Temple's bound for an excited level of H₁₀⁹⁺ as a staggered square dumbbell

Nucleus 1 (charge 1) is at (0,0,1.2); nucleus 2 (charge 1) is at (0,0,−1.2); nuclei 3–6 (charge 1) are at height z = 2.4, 2.1 from the z axis, at azimuths 0°, 90°, 180° and 270°; nuclei 7–10 (charge 1) are at height z = −2.4, 2.1 from the z axis, at azimuths 45°, 135°, 225° and 315°. They are held fixed. An electron in ℝ³, at distances r₁, …, r₁₀ from them, has H = −½Δ − 1/r₁ − … − 1/r₁₀ in atomic units. We enclose the lowest level E that transforms like sin 4φ (φ is the azimuth) under D₄d, about the centroid, from a trial function's mean ⟨H⟩ and variance σ².

Bounds are rounded outwards (lower ones down, upper ones up), and gaps come from the printed numbers. Each basis's ⟨H⟩ and Eckart's numerator are rounded up, and ρ and Eckart's denominator down.

The point group D₄d makes the sites within {1,2} and {3–10} equivalent. The distances, which the sums use unrounded, are
site | to 1,2 | to 3–10 | others' charge/distance, summed
1 | 2.4 | 2.42 (×4), 4.17 (×4) | 3.03
3 | 2.42, 4.17 | 2.97 (×2), 4.2, 5.06 (×2), 6.17 (×2) | 2.28

All trial functions below have E's symmetry. If ρ is at most the next level of that symmetry, then ⟨(H−E)(H−ρ)⟩ ≥ 0, so E ≥ ⟨H⟩ − σ²/(ρ − ⟨H⟩) once ⟨H⟩ < ρ. Birman–Schwinger with N Sturmian shells on each of the 10 sites and a bounded tail certifies these floors under the first three such levels:
N | lowest | second | third | time
2 | −6.12 | −5.56 | −5.56 | 5 ms
4 | −2.62 | −2.26 | −2.23 | 10 ms
6 | −1.68 | −1.45 | −1.33 | 10 ms
8 | −1.49 | −1.16 | −1.09 | 30 ms
12 | −1.47 | −1.08 | −1.03 | 0.1 s
19 | −1.461 | −1.068 | −1.020 | 3.9 s
So take ρ = −1.07.

Now give each site Gaussians with exponents 0.02×2.5ʲ, j = 0–16 for p, 0–7 for d and 2–5 for f, and keep their combinations of that symmetry; the interval integrals take 10 s. Temple uses the Ritz vector, and Lehmann's bound is Temple's maximized over the basis, which grows in j or in angular momentum, whichever gives the smaller σ². The split is the percentage of σ² within 0.08 of a site, from 0.08 to 0.8, and beyond 0.8 (uncertified).
basis | size | ⟨H⟩ | σ² ≤ | split | Temple | Lehmann | its gap/(−E)
p, j≤4 | 5 | −1.380 | 0.0364 | <1/12/88 | −1.50 | −1.49 | 7.5%
pd, j≤4 | 15 | −1.4541 | 0.0144 | <1/29/71 | −1.492 | −1.465 | 0.75%
pdf, j≤4 | 24 | −1.45952 | 0.00507 | 1/52/47 | −1.4726 | −1.4628 | 0.22%
pdf, j≤6 | 33 | −1.45995 | 0.00224 | 2/20/78 | −1.4657 | −1.4619 | 0.13%
pdf, j≤8 | 37 | −1.45996 | 0.00204 | 1/12/87 | −1.4652 | −1.4617 | 0.12%
pdf, j≤11 | 40 | −1.45996 | 0.00203 | <1/12/88 | −1.4652 | −1.4617 | 0.12%
pdf, j≤16 | 45 | −1.45996 | 0.00203 | <1/12/88 | −1.4652 | −1.4617 | 0.12%
In the last row Temple's bound is 0.00203/0.390 ≈ 0.0052 under ⟨H⟩, and doesn't beat the Sturmian floor −1.461.

In the row pd, j≤4, Lehmann's vector cuts Temple's error, measured from −1.45996, 6.4-fold although only 71% of it is the wanted state; 28% is the last row's second Ritz state, at −1.07.

Leaving out some of the 45 functions moves the two unrounded bounds as follows:
left out | ⟨H⟩ rises by | Lehmann falls by
j>8 | 1.3×10⁻⁷ | 1.5×10⁻⁵
exponents up to 0.05 | 0.00036 | 0.0023
d | 0.0081 | 0.0041
f | 0.0047 | 0.0015

The second level's floor from N = 4, −2.26, is under E itself and can't serve as ρ. With ρ = −1.45 from N = 6, Temple's last gap would be 0.20 in place of 0.0052. Lehmann's method with two levels under ρ = −1.02 gives E ≥ −1.4619, no gain. Its floor for the second level of this symmetry is no better than the Sturmian one, which, with the second Ritz value, puts that level in [−1.0680, −1.0665], which is [0.3919, 0.3945] above E. By Eckart's inequality, at most (⟨H⟩ − E)/(ρ − E) ≤ 0.0011/0.391 ≤ 0.0029 of the last Ritz vector's squared norm lies outside the true state. Altogether −1.461 ≤ E ≤ −1.45996.